Closed walks for free fermions on an infinite decorated chain of three sites per cell

Each site has one fermion mode, and the number of particles is free. H is the sum of h over all shifts of the site numbers by multiples of 3. Enclose the ground-state energy per cell, e₀, for
  (a) h = (−2c₁†c₂ − c₁†c₃ − c₂†c₅ − c₃†c₄ − 2c₃†c₆ + h.c.)
  (b) h = (−c₁†c₂ − c₁†c₃ − c₂†c₅ − c₃†c₄ − c₃†c₆ + h.c.) + c₁†c₁ − c₂†c₂ + c₃†c₃
  (c) h = (−3c₁†c₂ − c₁†c₃ − 2c₂†c₅ − 2c₃†c₄ − c₃†c₆ + h.c.) + c₁†c₁ + c₂†c₂ + c₃†c₃

Bounds, including intermediate ones, are rounded outwards (lower ones down, upper ones up). Percentages come from the rounded numbers as printed.

(a) Let T be the one-particle matrix, with traces per cell. Filling its negative levels gives e₀ = (tr T − S)/2, with S = tr |T|. S is bounded through the traces of powers of T, which are sums over closed walks. Here tr T = 0. Applied to each site's unit vector, T, T² and T³ give the nonzero amplitudes (with × marking repeats)
  site 1: {−2, −1 ×2}, {1 ×2, 2 ×6, 6}, {−16, −15 ×2, −8 ×2, −5 ×2, −4 ×3, −2 ×6}
  site 2: {−2, −1 ×2}, {1 ×2, 2 ×4, 6}, {−16, −11 ×2, −6 ×4, −2 ×4, −1 ×2}
  site 3: {−2 ×2, −1 ×2}, {1 ×2, 2 ×6, 4 ×2, 10}, {−32 ×2, −15 ×2, −8 ×3, −6 ×4, −5 ×2, −4 ×4}
Their squared norms add up to tr T² = 6 + 6 + 10 = 22, tr T⁴ = 62 + 54 + 158 = 274 and tr T⁶ = 956 + 660 + 2948 = 4564. By Hölder's inequality, √((tr T²)³/tr T⁴) ≤ S ≤ √(n tr T²) for n sites. That is √(22³/274) ≤ S ≤ √(3·22), or 6.2338 ≤ S ≤ 8.1241.

By the rows' sums of absolute values, every level has a size x between 0 and 6. Sum over the levels a polynomial that is nonnegative there, and whose only odd power is x:
  (2x − 5)²(6 − x)(x + 11) = −4x⁴ + 339x² − 1445x + 1650, so S ≤ (−4·274 + 339·22 + 1650·3)/1445 ≤ 7.8284
  (x² − 6x + 8)²(x² + 12x + 44) = x⁶ − 48x⁴ + 1200x² − 3456x + 2816, so S ≤ (4564 − 48·274 + 1200·22 + 2816·3)/3456 = 6565/864 ≤ 7.5984
  x(x − 3)²(6 − x)(2x² + 24x + 81) = −2x⁶ + 117x⁴ − 2349x² + 4374x, so S ≥ (2·4564 − 117·274 + 2349·22)/4374 ≥ 6.5724
Finally, e₀ = −S/2.

Hence −3.7992 ≤ e₀ ≤ −3.2862, a gap of 16% of the upper bound's depth below the spectrum's mean (at 0). A grid of wavevectors gives −3.709 (uncertified).

(b) Here tr T = 1. Applied to each site's unit vector, T, T² and T³ give the nonzero amplitudes
  site 1: {−1 ×3, 1}, {−1 ×2, 1 ×6, 4}, {−6 ×3, −2 ×2, −1 ×6, 1 ×2, 6}
  site 2: {−1 ×4}, {1 ×6, 2 ×2, 4}, {−8 ×3, −6, −3 ×2, −2 ×4, −1 ×6}
  site 3: {−1 ×4, 1}, {−1 ×4, 1 ×6, 5}, {−7 ×2, −6 ×2, −2 ×2, −1 ×6, 1 ×4, 9}
So tr T² = 4 + 4 + 5 = 13, tr T⁴ = 24 + 30 + 35 = 89 and tr T⁶ = 160 + 268 + 269 = 697. By Hölder's inequality, √(13³/89) ≤ S ≤ √(3·13), or 4.9684 ≤ S ≤ 6.2450.

Now x ≤ 5:
  (x − 2)²(5 − x)(x + 9) = −x⁴ + 57x² − 196x + 180, so S ≤ (−89 + 57·13 + 180·3)/196 = 298/49 ≤ 6.0817
  (x² − 4x + 3)²(x² + 8x + 19) = x⁶ − 23x⁴ + 235x² − 384x + 171, so S ≤ (697 − 23·89 + 235·13 + 171·3)/384 = 1109/192 ≤ 5.7761
  x(2x − 5)²(5 − x)(8x² + 80x + 225) = −32x⁶ + 1300x⁴ − 18125x² + 28125x, so S ≥ (32·697 − 1300·89 + 18125·13)/28125 ≥ 5.0570
Finally, e₀ = (1 − S)/2.

Hence −2.3881 ≤ e₀ ≤ −2.0285, a gap of 14% of the upper bound's depth below the spectrum's mean (at 1/2). A grid of wavevectors gives −2.259.

(c) Here tr T = 3. Applied to each site's unit vector, T, T² and T³ give the nonzero amplitudes
  site 1: {−3, −2, −1, 1}, {−6, −3, 1, 2 ×3, 6 ×2, 15}, {−75, −37, −17 ×3, −12 ×2, −2 ×3, −1 ×2, 1, 12 ×2, 39}
  site 2: {−3, −2 ×2, 1}, {−6, −4 ×2, 3, 4 ×2, 6 ×3, 18}, {−75, −66 ×2, −18, −12 ×2, −9 ×2, −8 ×2, 9, 12 ×4, 52}
  site 3: {−2, −1 ×3, 1}, {−3, 1 ×3, 2, 3, 6, 8}, {−37, −18, −17, −10 ×2, −9 ×2, −2, −1 ×6, 1, 9, 14}
So tr T² = 15 + 18 + 8 = 41, tr T⁴ = 355 + 541 + 125 = 1021 and tr T⁶ = 9973 + 18600 + 2632 = 31205. By Hölder's inequality, √(41³/1021) ≤ S ≤ √(3·41), or 8.2160 ≤ S ≤ 11.0906.

Now x ≤ 8:
  (x − 3)²(8 − x)(x + 14) = −x⁴ + 139x² − 726x + 1008, so S ≤ (−1021 + 139·41 + 1008·3)/726 = 3851/363 ≤ 10.6089
  (x² − 8x + 13)²(x² + 16x + 77) = x⁶ − 89x⁴ + 3771x² − 13312x + 13013, so S ≤ (31205 − 89·1021 + 3771·41 + 13013·3)/13312 ≤ 10.0651
Finally, e₀ = (3 − S)/2.

Hence −3.5326 ≤ e₀ ≤ −2.6080, a gap of 23% of the upper bound's depth below the spectrum's mean (at 3/2). A grid of wavevectors gives −3.337.